9 repelling beads joined by 10 springs into two beads bridged by strands of 2, 4 and 4 springs

Classical beads a to i move in three dimensions. Each of the springs ab, af, bc, bi, cd, de, dg, ef, gh, hi has the energy r²/2, and each of the 36 pairs of beads adds 1/r³, r being their distance. Springs can cross. Enclose the lowest energy E₀.

Bounds are rounded outwards (lower ones down, upper ones up), the best c down, and energies in other dimensions up. Gaps come from the printed bounds.

For any w > 0, 1/r³ ≥ m(w) − wr²/2 with m = (5/2)(w/3)^(3/5), and equality at w = 3/r⁵. Giving each pair a weight w leaves Σ m(w) plus a quadratic form in the positions, with the matrix Ω = L − L(w), where L is the springs' graph Laplacian and L(w) that of the weights. So Ω ⪰ 0 proves E₀ ≥ Σ m(w).

Equal weights. The degrees are 2, 3, 2, 3, 2, 2, 2, 2, 2, and det(λ − L) = λ(λ − 1)(λ − 2)(λ − 3)(λ − 4)(λ² − 4λ + 2)(λ² − 6λ + 6). Its lowest nonzero root, 0.5858, must cover the eigenvalue 9w of L(w), so w = 0.06508 (rounded down) and E₀ ≥ 9.03.

Paths. There are 10, 13, 10, 3 pairs at graph distances D = 1, 2, 3, 4. Try w = c/D⁵. By Cauchy–Schwarz a pair's r² is at most D times the sum of r² along a shortest path, so it loads each spring there by c/D⁴, shared equally among such paths. The loads, divided by c, are
ab bi de dg: 1 + 3/16 + (7/2)/81 + (3/2)/256 = 1.2366
bc cd: 1 + 3/16 + 3/81 + (2/3)/256 = 1.2271
af ef gh hi: 1 + 2/16 + (5/2)/81 + (7/6)/256 = 1.1604
Loads up to 1 keep Ω ⪰ 0, so c ≈ 0.8087. The unrounded c gives m ≈ 1.1385, 0.1423, 0.0422, 0.0178 and E₀ ≥ 13.71. Testing Ω directly allows c = 0.8584, for 14.20.

Free weights. E is convex in the Gram matrix of the beads, so its minimum in 8 dimensions is easy to find, and its unrounded distances give the best w, here rounded down.
pairs | D | r | w | m
ab bi de dg | 1 | 1.344 | 0.683 | 1.0287733
af ef gh hi | 1 | 1.316 | 0.759 | 1.0960045
bc cd | 1 | 1.344 | 0.684 | 1.0296768
ac ce cg ci | 2 | 2.115 | 0.0708 | 0.2640506
ae gi | 2 | 2.253 | 0.0516 | 0.2184022
ai eg | 2 | 2.463 | 0.033 | 0.1670227
bd | 2 | 2.216 | 0.0561 | 0.2296386
bf bh df dh | 2 | 2.308 | 0.0458 | 0.2033230
ad be bg di | 3 | 2.608 | 0.0248 | 0.1407143
ah eh fg fi | 3 | 3.295 | 0.00772 | 0.0698615
cf ch | 3 | 2.434 | 0.0351 | 0.1733211
ag ei | 4 | 3.338 | 0.00723 | 0.0671661
fh | 4 | 3.703 | 0.0043 | 0.0491754
Ω has the diagonal 0.363, 0.753, 0.279, 0.753, 0.363, 0.336, 0.363, 0.336, 0.363, and exact elimination finds only the positive pivots 0.363, 0.476, 0.129, 0.134, 0.164, 0.001, 0.004, 0.003. So E₀ ≥ 14.8009. Weights of 14 digits (<0.01 s) give 14.808162, and with the best of 150 descents in 3D,
14.808162 ≤ E₀ ≤ 14.808163.

Relative to the upper bound, the gap is 39% with equal weights, 7.4% with paths, 4.1% with the best c and under 0.0001% with free weights. The relaxed optimum spans 3 dimensions (numerically), with Σx² = 12.9, 7.53, 2.06 along its principal axes. The best energies found in 1D (29.5796) and in 2D (15.0179) obey the same bound.